A moment hierarchy for spins 2 on a snub cube

All 24 sites have spin s = 2. H = Σ J Sᵢ·Sⱼ over 60 bonds:
J = 1 on the path 1–2–…–24, 1–3, 1–4, 1–5, 1–9, 2–9, 2–10, 2–15, 3–16, 3–17, 4–6, 4–17, 5–7, 5–8, 6–23, 6–24, 7–12, 7–24, 8–11, 8–12, 9–11, 10–14, 10–15, 11–13, 12–21, 13–20, 13–21, 14–19, 14–20, 15–19, 16–18, 16–19, 17–23, 18–22, 18–23, 20–22, 21–24, 22–24
It has 6.0×10¹⁶ states and 24 site symmetries. Enclose its ground-state energy E₀.

Bounds are rounded outwards (lower ones down, upper ones up), and μ is rounded up. Gaps and percentages come from the printed bounds.

Luttinger–Tisza. The matrix J has det(x − J) = (x + 1)⁴(x − 5)(x² − 2x − 6)³(x² + 2x − 2)²(x³ + x² − 4x − 2)³. Its lowest eigenvalue is about −2.7321 (2-fold), so J + μ ⪰ 0 for μ = 2.733. Then H + ½Σ μSᵢ² is a sum of squares, and E₀ ≥ −½Σ μ s(s+1) = −½(24×2.733×6) ≥ −196.78. With s² instead, unentangled states have ⟨H⟩ ≥ −131.19.

Or split H into solvable pieces and their symmetry images, and add up the minima. S(A) sums the spins on the sites A:
  0.5 S(1,8)·S(5,9) ≥ −0.5×4×(4 + 1) = −10 [6 images]
  0.25 S(1,2,3)² ≥ 0 [24 images]
  0.25 S(1,3,4)² ≥ 0 [8 images]
Pairs in several pieces get their full J: 2×0.5 = 1 on 1–2, 1–3, 1–5 (and pairs equivalent by symmetry). Subtract the squares' s(s+1) terms, 24×6 = 144. So E₀ ≥ −6×10 − 144 = −204. Luttinger–Tisza's optimum would make 0.5 S(1,8)·S(5,9) ≈ −10.39, below its minimum.

Matrix-product states of spin 0 keeping 10, 30, 100 and 300 multiplets (180 s) certify E₀ ≤ −134.94, −144.21, −147.90 and −149.20. From below, minimize ⟨H⟩ over moments that obey ⟨O†O⟩ ≥ 0 for O in a growing span of operators, and two commutator conditions that any ground state meets. Quadratics are Sᵢ·Sⱼ, Sᵢ×Sⱼ and the symmetric traceless tensors SᵢᵃSⱼᵇ (also with i = j). Gaps are relative to the best trial energy, −149.20:
  the identity and the 24 spins, which is Luttinger–Tisza with the best μ (16 moments, <0.1 s): E₀ ≥ −196.71, gap 32%
  + quadratics on the 60 bonds (311 moments, 0.4 s): E₀ ≥ −154.81, gap 3.8%
  + quadratics on 156 pairs within distance 2 (1250 moments, 4 s): E₀ ≥ −152.84, gap 2.4%
  + quadratics on all 276 pairs (1689 moments, 18 s): E₀ ≥ −152.38, gap 2.1%
  + ⟨[H, Sᵢ·Sⱼ×Sₖ]⟩ = 0 (1689 moments, 15 s): E₀ ≥ −152.31, gap 2.1%
  + ⟨[O†, [H, O]]⟩ ≥ 0 (1689 moments, 60 s): E₀ ≥ −151.99, gap 1.9%
So −6.333 ≤ E₀/24 ≤ −6.216. Entanglement gains at least −131.19 + 149.2 = 18.01, and the enclosure's width, 2.79, is 15% of that.

The quadratics gain 44.33 in reaching −152.38. That bound falls to −157.65 (12% of the gain lost) without Sᵢ·Sⱼ, falls to −183.01 (69% of the gain lost) without Sᵢ×Sⱼ and barely changes without the tensors.

Uncertified mean ⟨Sᵢ·Sⱼ⟩ in the last relaxation (trial state in brackets), for 168 of the 276 pairs:
  distance 1: −0.14 (−0.03) on 12 pairs like 1–2, −2.23 (−2.23) on 24 pairs like 1–3, −4.03 (−3.97) on 24 pairs like 1–5
  distance 2: 3.17 (3.18) on 12 pairs like 1–6, 0.15 (0.12) on 24 pairs like 1–7, 3.75 (3.77) on 12 pairs like 1–8, 3.02 (3.08) on 24 pairs like 1–10
  distance 3: −1.83 (−1.84) on 24 pairs like 1–12
  distance 4: −2.79 (−2.96) on 12 pairs like 1–20
The pieces' gap of 37% arises as the trial state's unrounded correlations give 0.5 S(1,8)·S(5,9) ≈ −7.9 against −10, 0.25 S(1,2,3)² ≈ 1.4 against 0 and 0.25 S(1,3,4)² ≈ 1.1 against 0.

With ⟨H⟩ at most the trial energy, quadratics and commutators certify that in any ground state ⟨Sᵢ·Sⱼ⟩, averaged over the 12 pairs like 1–2, is in [−1.08, 0.71], which leaves its sign open. Likewise S(S+1) ≤ 17.3, so the total spin is at most 3.